Ground state of 6 logarithmic charges on the half-line x > −6 beside 2 fixed charges

6 classical unit charges move on the half-line x > −6, with the pair energy −ln|x − x′|. Each also has the energy U(x) = x − (3/2) ln|x + 6| − 5 ln|x|, from a uniform field, a charge 3/2 fixed at −6 and a charge 5 fixed at 0. Find the lowest energy E₀, and how many charges lie on each side of 0.

Bounds, including the cost of any other n, are rounded outwards (lower ones down, upper ones up). Gaps come from the printed bounds.

With the order fixed, and the number n of charges left of 0, every term is convex, so the energy lies above its tangent plane and a stationary point is that sector's minimum. Following Stieltjes, let y = Π(x − x_i). The force on x_i from the other mobile charges is y″/(2y′), and must equal U′ = 1 − (3/2)/(x + 6) − 5/x. So (x² + 6x)y″ + (−2x² + x + 60)y′ vanishes at all 6 zeros of y, and is a multiple of y. The leading power fixes the factor as −12x + λ, with λ still free.

Moving −12xy to the left leaves a tridiagonal eigenvalue problem for λ:
1 ↦ 12x
x ↦ 10x² + x + 60
x² ↦ 8x³ + 4x² + 132x
x³ ↦ 6x⁴ + 9x³ + 216x²
x⁴ ↦ 4x⁵ + 16x⁴ + 312x³
x⁵ ↦ 2x⁶ + 25x⁵ + 420x⁴
x⁶ ↦ 36x⁶ + 540x⁵
The leading minors of λ minus this matrix, by the three-term recursion, are
λ
λ² − λ − 720
λ³ − 5λ² − 2036λ + 2880
λ⁴ − 14λ³ − 3719λ² + 22932λ + 1218240
λ⁵ − 30λ⁴ − 5367λ³ + 91796λ² + 4662720λ − 24883200
λ⁶ − 55λ⁵ − 6297λ⁴ + 249491λ³ + 8615740λ² − 179976960λ − 1424563200
λ⁷ − 91λ⁶ − 5397λ⁵ + 508583λ⁴ + 5430424λ³ − 589283280λ² + 18869760λ + 78158131200

The last has 7 real roots. Each gives a y with a different n, as isolating its zeros in interval arithmetic shows, so every sector is covered. Σx and E use the unrounded zeros.
λ | Σx | zeros | n | E, at least
−63.609 | 49.805 | 2.486, 4.201, 6.25, 8.755, 11.91, 16.203 | 0 | −56.6011
−37.166 | 36.583 | −5.357, 3.081, 5.173, 7.69, 10.85, 15.145 | 1 | −69.6123
−11.621 | 23.811 | −5.56, −4.73, 3.898, 6.498, 9.694, 14.01 | 2 | −78.3212
13.32 | 11.34 | −5.66, −5.059, −4.098, 5.039, 8.368, 12.749 | 3 | −83.0655
38.069 | −1.034 | −5.721, −5.241, −4.52, −3.495, 6.683, 11.261 | 4 | −84.004821
63.105 | −13.553 | −5.764, −5.362, −4.774, −3.984, −2.95, 9.281 | 5 | −81.1498
88.902 | −26.451 | −5.796, −5.451, −4.952, −4.296, −3.479, −2.478 | 6 | −74.3337
Each sector attains its E, so −84.004821 ≤ E₀ ≤ −84.004820, with n = 4. Any other n costs at least 0.93 more. For n = 4, y ≈ x⁶ + 1.034x⁵ − 131.6x⁴ − 556.5x³ + 3111x² + 22620x + 35651.

Cluster bounds, for comparison. Averaging over all subsets of m charges, E is 30/(m(m − 1)) times the mean energy of a subset in the weaker field tU, with t = (m − 1)/5. The same equation gives a subset's minimum. The last column is the gap per pair, relative to the unit coupling.
m | t | best positions | minimum | factor | lower bound | gap
2 | 1/5 | −5.343, 9.045 | −6.49129 | 15 | −97.370 | 89%
3 | 2/5 | −5.595, −4.07, 9.195 | −18.06220 | 5 | −90.311 | 42%
4 | 3/5 | −5.581, −4.426, 5.864, 11.675 | −34.51631 | 5/2 | −86.291 | 15%
5 | 4/5 | −5.672, −4.985, −3.859, 6.349, 11.435 | −56.90302 | 3/2 | −85.355 | 9.0%